Is the CCSD density matrix that of any state? H₂AsNH₂ with As–N at 2.2 Å, (6e, 6o)

The model geometry is C1, with these bond lengths in Å: As–N 1.84; N–H1 1.01; N–H2 1.01; As–H3 1.54; As–H4 1.52. Angles: H1–N–As 113°, H2–N–As 117°, H3–As–N 101°, H4–As–N 96°. Dihedrals: H1–N–As–H3 −100°, H2–N–As–H3 30°, H4–As–N–H1 168°. From there As–N is set to 2.2 Å, the pieces moving rigidly. H is the Coulomb Hamiltonian of 6 electrons in the 6 natural orbitals of a singlet CASSCF/cc-pVDZ solution, with 19 inner orbitals kept full. This finite model is defined by its integrals in double precision, and its lower bounds say nothing about the continuum.

Orbitals (main atomic weights):
1: σ(N–H1); N 2p 55%, H1 1s 36%
2: σ(As–H3); H3 1s 49%, As 4p 48%
3: σ(As–N); N 2p 55%, As 4p 36%
4: σ*(As–N); As 4p 51%, N 2p 30%
5: σ*(As–H3); As 4p 46%, H3 1s 44%
6: σ*(N–H1); H1 1s 55%, N 2p 27%

The determinant Φ with occupations |222000⟩ lies at −2290.8956 hartree. E is H's lowest singlet eigenvalue, in millihartree (mEh) from there, and −E will be called the correlation energy. Which positivity conditions do the CCSD moments break, and does that take the CCSD energy below E?

Energy bounds are rounded outwards (lower ones down, upper ones up), and the Hartree–Fock, MP2, CCSD and CCSD(T) energies towards E. The bounds' gaps, and the percentages that follow, come from the printed numbers.

⟨H⟩ is linear in the one- and two-electron density matrices (the moments), so its minimum under conditions that every state obeys is a lower bound, here certified in interval arithmetic. The minimizing moments are called the optimum. With annihilators a, occupations n = a†a and their total N, ⟨B†B⟩ ≥ 0 for any linear combination B of monomials aa (D), a†a† (Q) or a†a (G). For aaa (T1) or a†aa (T2), the three-electron terms cancel in ⟨B†B + BB†⟩ ≥ 0. The moments are spin-invariant, and obey the sum rules ⟨X(N − 6)⟩ = ⟨XS_z⟩ = 0 for X = 1 or a†a.

Full CI (175 singlet functions) gives a state Ψ with the leading weights |222000⟩ 0.945, |220200⟩ 0.028, |202020⟩ 0.011, |022002⟩ 0.0074, |121101⟩ 0.0045, |202110⟩ 0.00081. Ψ proves E ≤ −70.559 and is numerically exact, so a lower bound's gap to that is its own slack. MP2, CCSD (iterated from the CISD amplitudes) and CCSD(T) are floating-point values for the same H, on the restricted Hartree–Fock solution that Φ relaxes to. Its HOMO–LUMO gap is 0.72 hartree. In mEh from Φ, it lies at −0.047, MP2 at −49.376, CCSD at −70.356 and CCSD(T) at −70.433.

The CCSD moments are symmetrized matrix elements between its left (Λ) and right states. They obey the sum rules and give its energy, but since the two states differ, squares need not be positive. Like the optima, they are uncertified. In this selection, n with no arrow counts both spins.
rounded mean of | Ψ | CCSD | DQG+T1+T2 | DQG
n₁ | 1.978 | 1.979 | 1.978 | 1.977
n₂ | 1.973 | 1.973 | 1.973 | 1.972
n₃ | 1.937 | 1.937 | 1.937 | 1.934
n₄ | 0.064 | 0.063 | 0.064 | 0.066
n₅ | 0.026 | 0.026 | 0.027 | 0.028
n₆ | 0.021 | 0.021 | 0.022 | 0.023
a†₄↑a†₄↓a₃↓a₃↑ | −0.165 | −0.165 | −0.165 | −0.169
a†₅↑a†₅↓a₂↓a₂↑ | −0.107 | −0.107 | −0.107 | −0.108
a†₆↑a†₆↓a₁↓a₁↑ | −0.088 | −0.088 | −0.088 | −0.093

An eigenvalue is the least value of a condition's mean square over B with coefficients of norm 1. For the CCSD moments:
condition | eigenvalue | its operator B
D | −0.00006 | 0.66 a₄↓a₄↑ − 0.55 a₆↓a₆↑ − 0.28 a₅↓a₄↑ + 0.28 a₅↑a₄↓ + 0.19 a₆↓a₄↑ + …
Q | −0.00006 | 0.71 a†₃↑a†₃↓ − 0.60 a†₁↑a†₁↓ + 0.21 a†₂↑a†₃↓ − 0.21 a†₂↓a†₃↑ + 0.12 a†₄↑a†₄↓ + …
G | −0.00008 | 0.60 a†₃↑a₄↓ − 0.59 a†₁↑a₆↓ − 0.43 a†₂↑a₅↓ − 0.20 a†₃↑a₅↓ + 0.14 a†₂↑a₄↓ + …
T1 | above −10⁻⁵ | –
T2 | −0.00013 | 0.46 n₄↓a₃↑ + 0.42 n₄↑a₃↑ − 0.29 n₃↓a₃↑ − 0.28 n₅↓a₂↑ − 0.27 n₅↑a₂↑ + …

CCSD violates D, for example on orbitals 1 [σ(N–H1)], 3 [σ(As–N)], 4 [σ*(As–N)] and 6 [σ*(N–H1)]. Take B₁ = a₃↑a₁↑ and B₂ = a₆↑a₄↑.
rounded mean of | Ψ | CCSD
B₁†B₁ = n₁↑n₃↑ | 0.958521 | 0.958568
B₂†B₂ = n₄↑n₆↑ | 0.000981 | 0.000580
B₁†B₂ = a†₁↑a†₃↑a₆↑a₄↑ | 0.024127 | 0.023715
In the last column the cross term's size exceeds the Cauchy–Schwarz limit √(0.958568×0.000580) = 0.023579. For B = B₁ − 38B₂, ⟨B†B⟩ = 0.958568 + 1444×0.000580 − 76×0.023715 = −0.006252, against 0.541433 in Ψ.

CCSD violates Q, for example on orbitals 1 [σ(N–H1)], 3 [σ(As–N)], 4 [σ*(As–N)], 5 [σ*(As–H3)] and 6 [σ*(N–H1)]. Take B₁ = a†₄↑a†₆↑, B₂ = a†₄↑a†₅↑ and B₃ = a†₁↑a†₃↑.
rounded mean of | Ψ | CCSD
B₁†B₁ = (1−n₄↑)(1−n₆↑) = 1 − n₄↑ − n₆↑ + n₄↑n₆↑ | 0.958422 | 0.958472
B₂†B₂ = (1−n₄↑)(1−n₅↑) = 1 − n₄↑ − n₅↑ + n₄↑n₅↑ | 0.955333 | 0.955286
B₃†B₃ = (1−n₁↑)(1−n₃↑) = 1 − n₁↑ − n₃↑ + n₁↑n₃↑ | 0.000999 | 0.000597
B₁†B₂ = −(1 − n₄↑)a†₅↑a₆↑ | −0.000106 | −0.000117
B₁†B₃ = a₆↑a₄↑a†₁↑a†₃↑ = a†₁↑a†₃↑a₆↑a₄↑ | 0.024127 | 0.023715
B₂†B₃ = a₅↑a₄↑a†₁↑a†₃↑ = a†₁↑a†₃↑a₅↑a₄↑ | −0.004113 | −0.003957
For B = 5B₁ − B₂ − 193B₃, the last column gives ⟨B†B⟩ = 25×0.958472 + 0.955286 + 37249×0.000597 + 10×0.000117 − 1930×0.023715 − 386×0.003957 = −0.141443, against 13.975966 in Ψ.

The lower bounds L are:
conditions | L | gap over −E | seconds
DQ | −182.113 | 158% | 0.09
DQG | −72.964 | 3.4% | 0.2
DQG+T1 | −70.992 | 0.61% | 0.4
DQG+T1+T2 | −70.628 | 0.098% | 2.2
Each comes with an identity ⟨H⟩ − L = a sum of squares, which holds for any moments that obey the sum rules. Split by condition, the certificates found give, in mEh:
certificate | moments | D | Q | G | T1 | T2 | rounding | ⟨H⟩ − L
DQ | Ψ | 54.756 | 56.797 | – | – | – | 0.001 | 111.554
DQ | CCSD | 55.212 | 56.545 | – | – | – | 0.000 | 111.757
DQG | Ψ | 0.164 | 0.255 | 1.985 | – | – | 0.001 | 2.405
DQG | CCSD | 0.169 | 0.253 | 2.185 | – | – | 0.001 | 2.608
DQG+T1 | Ψ | 0.033 | 0.031 | 0.276 | 0.091 | – | 0.002 | 0.433
DQG+T1 | CCSD | −0.010 | −0.018 | 0.547 | 0.117 | – | 0.000 | 0.636
DQG+T1+T2 | Ψ | 0.000 | 0.000 | 0.037 | 0.002 | 0.028 | 0.002 | 0.069
DQG+T1+T2 | CCSD | 0.005 | 0.002 | 0.101 | 0.006 | 0.158 | 0.000 | 0.272

CCSD is at least 0.203 mEh above E (about 0.29% of −E), although no state has its moments. CCSD(T) is at least 0.126 mEh above E (about 0.18% of −E). MP2 is at least 21.183 mEh above E (about 30% of −E).